Does a four-body molecule of mass ratio 7 lie below its two atoms?

In the 3D continuum and in atomic units, two particles of mass 7 and charge 1 and two of mass 1 and charge −1 interact by Coulomb forces alone. No exchange symmetry is imposed. Bound E, the bottom of the spectrum at zero total momentum.

Final and intermediate bounds are rounded outwards (lower ones down, upper ones up), with their coefficients rounded in the safe direction. Gaps come from the printed bounds.

1. Hylleraas and Ore's state. Call the positive particles 3 and 4, a distance R apart. Take ψ = φ + χ, with φ = exp(−(7r₁₃ + 2r₁₄ + 7r₂₄ + 2r₂₃)/2) and χ the same with 1 and 2 swapped. ψ is also unchanged by swapping 3 with 4, or (1, 2) with (3, 4). So the two repulsions, the four attractions and the four ⟨p²⟩ are each equal, and χ² counts as φ². At fixed R the integrals over 1 and 2 factor into convolutions, here divided by 4π.
For φ², in units of 2/91125, e^(−7r) with e^(−2r) gives f = −(56/R − 315)e^(−2R) + (56/R + 90)e^(−7R). A factor 1/r on the first gives g = −(90/R − 2025/2)e^(−2R) + (90/R)e^(−7R) and one on the second gives h = (315/R)e^(−2R) − (315/R + 2025/2)e^(−7R).
The norm is ∫f²R² ≈ 1730.891, each repulsion is ∫f²R = 1288025/784 + 3136·ln(81/56) ≈ 2800.379, and the attractions are ∫fgR² ≈ 6392.498 and ∫fhR² ≈ 2901.216. By parts, each p² gives (7∫fgR² + 2∫fhR²)/2 ≈ 25275.0.
For φχ, in units of 1/1458, e^(−9r/2) with e^(−9r/2) gives f = (4 + 18R + 27R²)e^(−9R/2). A factor 1/r on the first gives g = (18 + 81R)e^(−9R/2).
The norm is ∫f²R² = 176/243, each repulsion is ∫f²R = 400/243, and the attractions are ∫fgR² = 56/27. With θ the angle at 1, ∇₁φ·∇₁χ = (7 + (53/4)·cos θ)φχ, and by parts 1 + cos θ averages like 4/(9r₁₃). So each p² gives (53/9)∫fgR² − (25/4)∫f²R² = 1868/243.
Adding them with the weights 1 and (125/4)², the squared ratio of their units, ⟨pᵢ²⟩ ≤ 13.4453 for all four, and the four attractions less the two repulsions are at least 7.33062. As Σ 1/(2mᵢ) = 8/7, the best dilation gives E ≤ −7.33062²/(4·(8/7)·13.4453) ≤ −0.8742. Two separate atoms do better: E ≤ −7/8 = −0.875.

2. Equal shares. Drop the repulsions, and let each particle split its kinetic energy equally among its attractive pairs. Each of the 4 pairs is a hydrogen atom, ak² − 1/r ≥ −1/(4a), where k is conjugate to r and a = 1/28 + 1/4 = 2/7. So E ≥ −4/(4·(2/7)) = −3.5.

3. Tuned shares. Write the momenta as Q/2 + uᵢ for the positive particles and −Q/2 + vⱼ for the negative ones, where Σ uᵢ = Σ vⱼ = 0. Let S = Σ uᵢ² and S′ = Σ vⱼ². The commutators of rᵢⱼ with uᵢ, −vⱼ and Q are 1/2, 1/2 and 1 times the canonical one. The kinetic energy is S/14 + S′/2 + 2Q²/7. Since (1/2)·0.309 + (1/2)·0.817 + 0.437 = 1, k = 0.309uᵢ − 0.817vⱼ + 0.437Q is conjugate to rᵢⱼ, and Σ k² ≤ 0.19097S + 1.3350S′ + 0.76388Q². With a = 0.374, aΣ k² is at most the kinetic energy, term by term, so E ≥ −4/(4·0.374) = −500/187 ≥ −2.6738.

4. Onsager's argument. Split 1/r = w + s with s = δ/(e^(δr) − 1). At wavenumber cδ, w's Fourier transform is proportional to 1/c² − Σ 2n/(n² + c²)², which is positive (Mathieu). So Σ qᵢqⱼw ≥ 0 with i = j included, and w(0) = δ/2. The w terms of all pairs are at least −(2 + 2)δ/4. Of the s terms keep only the attractions, with the last step's a and Hulthén's ak² − s ≥ −(1 − aδ)²/(4a):
E ≥ −4(1 − 0.374δ)²/(4·0.374) − δ ≥ −2.6738 + δ − 0.374δ². At δ = 1.3, E ≥ −2.0059.

Result: −2.0059 ≤ E ≤ −0.875. Relative to the binding of two separate atoms, 7/8, the gaps are 300% (equal shares), 206% (tuned shares) and 129% (Onsager). Two separate atoms of reduced mass 7/8 have the energy −7/8. With exponents in the ratio 7 : 2 the trial state stays above that, so it proves no binding, and says nothing against it either. Both energies scale with the reduced mass, so that holds at every mass ratio.